Quantum free energy of scalar vibrations on the pyrochlore lattice with two types of bond at T = 1/10

The infinite pyrochlore lattice has sites A, B, C and D in each cell (r₁,r₂,r₃). With a bare letter meaning cell 0, the bonds of type 1 are the translates of A–B, A–C, A–D, B–C, B–D and C–D; those of type 2 are the translates of A–B(−1,0,0), A–C(0,−1,0), A–D(0,0,−1), B–C(1,−1,0), B–D(1,0,−1) and C–D(0,1,−1). Each site has one displacement u, with mass 1. Bonds have energy ½κ(u − u′)², with κ = 2 on type 1 and 1 on type 2. With ħ and Boltzmann's constant 1, bound W, the excess of the quantum over the classical free energy per mode.

Bounds are rounded outwards (lower ones down, upper ones up), and the gaps between them come from the printed numbers.

W is the mean of g = T ln(sinh y/y), y = 5√x, over the eigenvalues x = ω² of D, the matrix of force constants. As a sum of T ln(1 + x/ν²) over Matsubara frequencies ν, g(x) has derivatives of alternating sign. The largest absolute row sum of D is 18, so x ≤ 18.

Summing the squares in a row of Dᵏ gives the diagonal of D²ᵏ.
D²: 9² + 3×2² + 3×1² = 96; D⁴: 96² + 3×28² + 3×16² + 18×2² = 12408; D⁶: 1080² + 3×338² + 3×220² + 18×42² + 6×6² + 21×4² + 21×2² = 1686720; D⁸: 12408² + 3×3976² + 3×2872² + 12×660² + 6×656² + 6×160² + 3×104² + 12×100² + 6×96² + 3×56² + 12×52² + 6×48² + 24×8² + 54×4² = 234357984.

For k = 0, 1, …, the moments mₖ = ⟨xᵏ⟩ begin 1, 9, 96, 1080, 12408, 144144, 1686720, 19842048. The means of (18 − x)xᵏ begin 9, 66, 648, 7032, 79200, 907872.

A Gauss, Radau or Lobatto rule replaces the spectrum by a few weighted nodes with the same moments up to order K, fixing none, one or both ends of x's range as nodes. The others are the roots of a polynomial that is orthogonal under the weight which vanishes at those ends. The rule integrates a Hermite interpolant of g, whose remainder has one sign, so rules with a node at 0 give lower bounds and the others upper bounds.
K = 1: Lobatto gives (1/2) g(0) + (1/2) g(18), so W ≥ 0.873.
   Gauss gives g(9), so W ≤ 1.160.
K = 2: Radau gives (5/32) g(0) + (27/32) g(32/3), so W ≥ 1.083.
   Radau gives (27/32) g(22/3) + (5/32) g(18) ≈ 0.86411 + 0.27290, so W ≤ 1.138.
K = 3: Lobatto gives (41/324) g(0) + 0.8216 g(108/11) + (7/135) g(18) ≈ 0 + 1.0042 + 0.0906, so W ≥ 1.094.
   Gauss, from the roots of 5x² − 72x + 168, gives 0.2893 g((36 − 2√114)/5) + 0.7107 g((36 + 2√114)/5) ≈ 0.1654 + 0.9532, so W ≤ 1.119.
K = 4: Radau, from the roots of 7x² − 111x + 344, gives (17/344) g(0) + 0.27777 g(4.2246) + 0.672815 g(11.6325) ≈ 0 + 0.20149 + 0.90990, so W ≥ 1.1113.
   Radau, from the roots of 41x² − 570x + 1228, gives 0.26729 g(2.6654) + 0.724713 g(11.2370) + (17/2126) g(18) ≈ 0.14354 + 0.96015 + 0.01397, so W ≤ 1.1177.
K = 5: Lobatto, from the roots of 307x² − 4656x + 13004, gives (241/6502) g(0) + 0.265936 g(3.69147) + 0.6938585 g(11.47466) + (45/14332) g(18) ≈ 0 + 0.17687 + 0.93077 + 0.00548, so W ≥ 1.1131.
   Gauss, from the roots of 17x³ − 366x² + 2224x − 3240, gives 0.2069 g(2.129) + 0.193915 g(7.56153) + 0.59914 g(11.839) ≈ 0.0955 + 0.2024 + 0.8188, so W ≤ 1.1167.
K = 6: Radau, from the roots of 135x³ − 3142x² + 21396x − 37304, gives (143/9326) g(0) + 0.223975 g(2.6708) + 0.20707 g(8.6700) + 0.553623 g(11.933) ≈ 0 + 0.1204 + 0.2348 + 0.7601, so W ≥ 1.1153.
   Radau, from the roots of 723x³ − 14876x² + 84996x − 117136, gives 0.19324 g(2.0255) + 0.17516 g(6.8179) + 0.630897 g(11.7320) + 0.0007066 g(18) ≈ 0.08619 + 0.17154 + 0.85753 + 0.00123, so W ≤ 1.1165.

Gaps are relative to the last row's midpoint, W ≈ 1.12, and some odd K are skipped.
K | W ≥ | W ≤ | gap/W
6 | 1.1153 | 1.1165 | 0.11%
7 | 1.11549 | 1.11614 | 0.058%
8 | 1.11582 | 1.11611 | 0.026%
10 | 1.115961 | 1.116055 | 0.0084%
12 | 1.115994 | 1.116025 | 0.0028%
14 | 1.116007 | 1.116020 | 0.0012%
16 | 1.1160109 | 1.1160152 | 0.00038%
These rules and 16 exact moments took 0.2 s. The Wigner–Kirkwood series begins 15/4 − 100/3 + 12500/21 − 1615625/126 ≈ −12257, with growing terms. Over a range of T, K = 8 gives:
T | W ≥ | W ≤
2/5 | 0.673623 | 0.673624
1/5 | 0.923247 | 0.923283
1/10 | 1.11582 | 1.11611
1/20 | 1.24646 | 1.24714
1/40 | 1.3289 | 1.3300

Doubling the mass of every D changes the moments to 1, 63/8, 1233/16, 26055/32, 570849/64, …, and K = 16 then gives 1.0195275 ≤ W′ ≤ 1.0195343. The reduced isotopic partition-function ratio r per D has ln r = 4(W − W′)/T, so 3.85906 ≤ ln r ≤ 3.85951, where Bigeleisen and Mayer's first-order formula gives 18.8.